A lower bound worked in full for GeH₂⁺ with Ge–H1 at 2.2 Å, (3e, 4o)

The model geometry is C2v, with these bond lengths in Å: each Ge–H 1.55. Angle: H1–Ge–H2 121°. From there Ge–H1 is set to 2.2 Å, the pieces moving rigidly. H is the Coulomb Hamiltonian of 3 electrons in the 4 natural orbitals of a ²A′ CASSCF/def2-SVP solution, with 15 inner orbitals (11 a′, 4 a″) kept full.

Orbitals (Cs labels; main atomic weights):
1 (a′): σ(Ge–H1); Ge 4s 53%, Ge 4p 26%
2 (a′): nonbonding; H1 1s 52%, Ge 4p 34%
3 (a′): σ*(Ge–H1); Ge 4p 64%, H1 1s 28%
4 (a″): Ge 4pπ

With E_pq = Σ_σ a†_pσ a_qσ, and leaving out the constant energy of the nuclei and inner orbitals, H = Σ h_pq E_pq + ½ Σ (pq|rs)(E_pq E_rs − δ_qr E_ps). The integrals below, rounded to whole millihartrees (mEh), define this finite model, whose lower bounds say nothing about the continuum. Those not related to them by permutation symmetry are zero.
h₁₁ = −1439, h₂₂ = −1225, h₃₃ = −1073, h₄₄ = −1114, h₁₂ = −24, h₁₃ = 57, h₂₃ = 8
(11|11) = 404, (22|22) = 392, (33|33) = 398, (44|44) = 451, (11|22) = 347, (11|33) = 378, (11|44) = 386, (22|33) = 367, (22|44) = 303, (33|44) = 350
(12|12) = 96, (13|13) = 65, (14|14) = 76, (23|23) = 111, (24|24) = 26, (34|34) = 23
(11|12) = −6, (11|13) = −37, (12|13) = 6, (12|22) = 49, (12|23) = 91, (12|33) = 18, (12|44) = −61, (13|22) = 31, (13|23) = 19, (13|33) = −14, (13|44) = −41, (14|24) = −36, (14|34) = −17, (22|23) = 62, (23|33) = 15, (23|44) = −49, (24|34) = −4

Enclose its lowest doublet energy E by a trial state and a certificate short enough to check.

Energy bounds are rounded outwards (lower ones down, upper ones up), and floors on eigenvalues and the certificate's constant are rounded down. Gaps come from the printed energies.

The determinant Φ with occupations |2100⟩ has E₀ = 2h₁₁ + h₂₂ + (11|11) + 2(11|22) − (12|12) = −3101. These orthogonal functions have its spin:
E₃₂E₂₁Φ, with squared norm 2 and coupling to Φ h₁₃ + (11|13) + (12|23) + (13|22) = 142
E₄₁²Φ/2, with coupling to Φ (14|14) = 76, lies −2h₁₁ + 2h₄₄ − (11|11) + (44|44) − 2(11|22) + 2(22|44) + (12|12) − (24|24) = 679 above it
E₃₁²Φ/2, with coupling to Φ (13|13) = 65
E₄₁E₄₂Φ, with coupling to Φ (14|24) = −36
On Φ and these, H − E₀ has the lower triangle [0; 142, 973; 76, −17, 679; 65, −108, 23, 751; −36, −8, 110, 0, 581]. The coefficients 1, −0.15, −0.12, −0.1, 0.08 give E ≤ −3101 − 41.9215/1.0758 ≤ −3139.96. Full CI, which is numerically exact, gives E ≤ −3145.827, so the correlation energy E₀ − E is 44.827 mEh.

On 3 electrons, H is a sum over pairs of K = (h + h′)/2 + v, where h and h′ act on the pair's two electrons and v is their repulsion. A doublet has on average 1.5 singlet and 1.5 triplet pairs. Each costs at least K's lowest eigenvalue for its spin (the D condition). The normalized pair 11 has 2×(−1439)/2 + 404 = −1035.0, and 12 has (−1439 − 1225)/2 + 347 ± 96. Here are K's blocks, as rounded lower triangles, each with a floor on its eigenvalues that was proved by exact elimination.
Singlet 11, 12, 13, 22, 23, 33, 44: [−1035.0; −25.5, −889.0; −12.0, 10.0, −813.0; 96.0, 52.3, 128.7, −833.0; 8.5, 150.5, 25.0, 93.3, −671.0; 65.0, 26.9, 20.5, 111.0, 26.9, −675.0; 76.0, −50.9, −24.0, 26.0, −5.7, 23.0, −663.0] ≥ −1101.2
Singlet 14, 24, 34: [−814.5; −109.0, −840.5; −29.5, −49.0, −720.5] ≥ −951.1
Triplet 12, 13, 23: [−1081.0; −2.0, −943.0; 31.5, −13.0, −893.0] ≥ −1086.2
Triplet 14, 24, 34: [−966.5; −37.0, −892.5; 4.5, −41.0, −766.5] ≥ −982.5
So E ≥ −1.5×1101.2 − 1.5×1086.2 = −3281.1, a gap of 302% of the correlation energy.

Holes give the Q condition. The full shell has the Fock elements F₁₁ = −1439 + 404 + 2×347 − 96 + 2×378 − 65 + 2×386 − 76 = 950, F₂₂ = −1225 + 392 + 2×347 − 96 + 2×367 − 111 + 2×303 − 26 = 968, F₃₃ = −1073 + 398 + 2×378 − 65 + 2×367 − 111 + 2×350 − 23 = 1316, F₄₄ = −1114 + 451 + 2×386 − 76 + 2×303 − 26 + 2×350 − 23 = 1290, F₁₂ = −50, F₁₃ = −88 and F₂₃ = −15, and the energy tr(h + F) = −327. Its 5 holes have −F for h and the same repulsion, and form 4 singlet and 6 triplet pairs.
Singlet 11, 12, 13, 22, 23, 33, 44: [−71.0; 9.2, −36.5; −21.2, 9.8, −123.5; 96.0, 87.0, 128.7, −92.0; 8.5, 144.0, 49.5, 93.0, −93.0; 65.0, 26.9, 11.3, 111.0, 26.5, −260.0; 76.0, −50.9, −24.0, 26.0, −5.7, 23.0, −194.0] ≥ −332.0
Singlet 14, 24, 34: [−98.0; −84.5, −235.5; −36.0, −49.3, −278.5] ≥ −337.4
Triplet 12, 13, 23: [−228.5; −2.3, −253.5; 38.0, 11.5, −315.0] ≥ −331.1
Triplet 14, 24, 34: [−250.0; −12.5, −287.5; −2.0, −41.3, −324.5] ≥ −352.0
So E ≥ −327 − 4×337.4 − 6×352.0 = −3788.6, a gap of 1434%.

Subtracting squares first does better. Let γ_pq = ⟨E_pq⟩ and Γ_pq,rs = Σ_στ ⟨a†_pσ a†_qτ a_sτ a_rσ⟩ = Γ_qp,sr = Γ_rs,pq in a real state, so that ⟨H⟩ = Σ h_pq γ_pq + ½ Σ (pr|qs) Γ_pq,rs. ‖B‖² is ⟨B†B⟩ summed over any spin components, P†_pq = a†_p↑a†_q↓ + a†_q↑a†_p↓ (one term if p = q), and σ_pq = a†_p σ a_q with Pauli's matrices.
s₁ = ‖P†₁₂ + 0.52P†₂₂ + 0.28P†₂₃ − 0.08P†₄₄‖² = 2.4336 − γ₁₁ − 1.3488γ₂₂ − 0.0784γ₃₃ − 0.0064γ₄₄ − 1.04γ₁₂ − 0.56γ₁₃ − 0.2912γ₂₃ + Γ₁₂,₁₂ + Γ₁₂,₂₁ + 0.1352Γ₂₂,₂₂ + 0.0784Γ₂₃,₂₃ + 0.0784Γ₂₃,₃₂ + 0.0032Γ₄₄,₄₄ + 1.04Γ₁₂,₂₂ + 0.56Γ₁₂,₂₃ + 0.56Γ₁₂,₃₂ − 0.16Γ₁₂,₄₄ + 0.2912Γ₂₂,₂₃ − 0.0416Γ₂₂,₄₄ − 0.0448Γ₂₃,₄₄
s₂ = ‖P†₂₂ + 0.95P†₁₁ + 0.13P†₄₄ + 0.12P†₃₃‖² = 1.9338 − 0.9025γ₁₁ − γ₂₂ − 0.0144γ₃₃ − 0.0169γ₄₄ + 0.45125Γ₁₁,₁₁ + 0.5Γ₂₂,₂₂ + 0.0072Γ₃₃,₃₃ + 0.00845Γ₄₄,₄₄ + 0.95Γ₁₁,₂₂ + 0.114Γ₁₁,₃₃ + 0.1235Γ₁₁,₄₄ + 0.12Γ₂₂,₃₃ + 0.13Γ₂₂,₄₄ + 0.0156Γ₃₃,₄₄
s₃ = ‖E₁₂ + 0.28E₃₂ − 0.07E₁₃‖² = 1.0784γ₂₂ + 0.0049γ₃₃ − 0.14γ₂₃ + Γ₁₂,₂₁ + 0.0049Γ₁₃,₃₁ + 0.0784Γ₂₃,₃₂ + 0.56Γ₁₂,₂₃ − 0.14Γ₁₂,₃₁ − 0.0392Γ₁₂,₃₃
s₄ = ‖σ₁₃ − 0.17σ₂₂ − 0.11σ₃₁ − 0.04σ₃₂‖² = 0.0363γ₁₁ + 0.0915γ₂₂ + 3γ₃₃ + 0.0264γ₁₂ − 2.0242Γ₁₃,₁₃ − 1.0121Γ₁₃,₃₁ − 0.0867Γ₂₂,₂₂ − 0.0032Γ₂₃,₂₃ − 0.0016Γ₂₃,₃₂ + 0.66Γ₁₁,₃₃ + 0.6052Γ₁₂,₂₃ + 0.3026Γ₁₂,₃₂ + 0.24Γ₁₂,₃₃ − 0.0176Γ₁₃,₂₃ − 0.0088Γ₁₃,₃₂ − 0.0408Γ₂₂,₂₃
s₅ = ‖E₁₄ + 0.25E₂₄ + 0.14E₄₁ − 0.09E₄₂‖² = 0.0196γ₁₁ + 0.0081γ₂₂ + 1.0625γ₄₄ − 0.0252γ₁₂ + 1.0196Γ₁₄,₄₁ + 0.0706Γ₂₄,₄₂ + 0.28Γ₁₁,₄₄ − 0.11Γ₁₂,₄₄ + 0.4748Γ₁₄,₄₂ − 0.045Γ₂₂,₄₄
s₆ = ‖σ₄₄ − 0.59σ₂₃ − 0.35σ₃₃‖² = 1.4118γ₃₃ + 3γ₄₄ − 0.6962Γ₂₃,₂₃ − 0.3481Γ₂₃,₃₂ − 0.3675Γ₃₃,₃₃ + 0.7Γ₃₄,₃₄ + 1.4Γ₃₄,₄₃ − 3Γ₄₄,₄₄ − 1.239Γ₂₃,₃₃ + 1.18Γ₂₄,₃₄ + 2.36Γ₂₄,₄₃

In ⟨H⟩ − 62s₁ − 81.2s₂ − 57.9s₃ − 40.1s₄ − 47s₅ − 16.6s₆, these coefficients change:
constant: −2.4336×62 − 1.9338×81.2 ≥ −307.91
γ₁₁: −1439 + 62 + 0.9025×81.2 − 0.0363×40.1 − 0.0196×47 ≈ −1306.09
γ₂₂: −1225 + 1.3488×62 + 81.2 − 1.0784×57.9 − 0.0915×40.1 − 0.0081×47 ≈ −1126.66
γ₃₃: −1073 + 0.0784×62 + 0.0144×81.2 − 0.0049×57.9 − 3×40.1 − 1.4118×16.6 ≈ −1210.99
γ₄₄: −1114 + 0.0064×62 + 0.0169×81.2 − 1.0625×47 − 3×16.6 ≈ −1211.97
γ₁₂: −48 + 1.04×62 − 0.0264×40.1 + 0.0252×47 ≈ 16.61
γ₁₃: 114 + 0.56×62 = 148.72
γ₂₃: 16 + 0.2912×62 + 0.14×57.9 ≈ 42.16
Γ₁₁,₁₁: 202 − 0.45125×81.2 ≈ 165.36
Γ₁₂,₁₂: 347 − 62 = 285
Γ₁₂,₂₁: 96 − 62 − 57.9 = −23.9
Γ₁₃,₁₃: 378 + 2.0242×40.1 ≈ 459.17
Γ₁₃,₃₁: 65 − 0.0049×57.9 + 1.0121×40.1 ≈ 105.3
Γ₁₄,₄₁: 76 − 1.0196×47 ≈ 28.08
Γ₂₂,₂₂: 196 − 0.1352×62 − 0.5×81.2 + 0.0867×40.1 ≈ 150.49
Γ₂₃,₂₃: 367 − 0.0784×62 + 0.0032×40.1 + 0.6962×16.6 ≈ 373.82
Γ₂₃,₃₂: 111 − 0.0784×62 − 0.0784×57.9 + 0.0016×40.1 + 0.3481×16.6 ≈ 107.44
Γ₂₄,₄₂: 26 − 0.0706×47 ≈ 22.68
Γ₃₃,₃₃: 199 − 0.0072×81.2 + 0.3675×16.6 ≈ 204.52
Γ₃₄,₃₄: 350 − 0.7×16.6 = 338.38
Γ₃₄,₄₃: 23 − 1.4×16.6 = −0.24
Γ₄₄,₄₄: 225.5 − 0.0032×62 − 0.00845×81.2 + 3×16.6 ≈ 274.42
Γ₁₁,₂₂: 96 − 0.95×81.2 = 18.86
Γ₁₁,₃₃: 65 − 0.114×81.2 − 0.66×40.1 ≈ 29.28
Γ₁₁,₄₄: 76 − 0.1235×81.2 − 0.28×47 ≈ 52.81
Γ₁₂,₂₂: 98 − 1.04×62 = 33.52
Γ₁₂,₂₃: 182 − 0.56×62 − 0.56×57.9 − 0.6052×40.1 ≈ 90.59
Γ₁₂,₃₁: 12 + 0.14×57.9 ≈ 20.11
Γ₁₂,₃₂: 62 − 0.56×62 − 0.3026×40.1 ≈ 15.15
Γ₁₂,₃₃: 38 + 0.0392×57.9 − 0.24×40.1 ≈ 30.65
Γ₁₂,₄₄: −72 + 0.16×62 + 0.11×47 = −56.91
Γ₁₃,₂₃: 36 + 0.0176×40.1 ≈ 36.71
Γ₁₃,₃₂: 38 + 0.0088×40.1 ≈ 38.35
Γ₁₄,₄₂: −72 − 0.4748×47 ≈ −94.32
Γ₂₂,₂₃: 124 − 0.2912×62 + 0.0408×40.1 ≈ 107.58
Γ₂₂,₃₃: 111 − 0.12×81.2 ≈ 101.26
Γ₂₂,₄₄: 26 + 0.0416×62 − 0.13×81.2 + 0.045×47 ≈ 20.14
Γ₂₃,₃₃: 30 + 1.239×16.6 ≈ 50.57
Γ₂₃,₄₄: −8 + 0.0448×62 ≈ −5.22
Γ₂₄,₃₄: −98 − 1.18×16.6 ≈ −117.59
Γ₂₄,₄₃: −8 − 2.36×16.6 ≈ −47.18
Γ₃₃,₄₄: 23 − 0.0156×81.2 ≈ 21.73
Sharing each, unrounded, among its equal moments gives new integrals, and a new K.
Singlet 11, 12, 13, 22, 23, 33, 44: [−975.38; −2.61, −955.28; 0.25, 20.59, −694.07; 18.86, 29.57, 128.69, −825.68; 8.49, 90.05, 41.68, 90.98, −687.56; 29.28, 21.67, 32.78, 101.26, 50.66, −801.96; 52.81, −40.24, −24.04, 20.14, −3.69, 21.73, −663.14] ≥ −987.64
Singlet 14, 24, 34: [−844.95; −104.01, −843.63; −20.82, −71.84, −873.34] ≥ −987.59
Triplet 12, 13, 23: [−907.48; 0.49, −904.67; 0.54, 3.33, −902.44] ≥ −907.57
Triplet 14, 24, 34: [−901.11; −9.69, −889.00; 13.18, −24.67, −872.86] ≥ −906.91
So E ≥ −307.91 − 1.5×987.64 − 1.5×907.57 ≥ −3150.73, a gap of 11%, and with the short trial state −3150.73 ≤ E ≤ −3139.96.

What each square buys, with the weights optimized afresh each time:
square | E ≥ with those up to it | E ≥ with all but it
s₁ | −3201.6 | −3190.9
s₂ | −3179.6 | −3193.9
s₃ | −3155.3 | −3173.8
s₄ | −3153.5 | −3152.6
s₅ | −3152.1 | −3153.5
s₆ | −3150.7 | −3152.1

A semidefinite program over all squares of aa, a†a† and a†a (DQG) certifies −3148.33 (a gap of 5.6%, in 0.03 s). Adding T1 and T2′, the sums of two squares of cubic operators whose three-electron terms cancel, gives −3145.828 (exact but for rounding).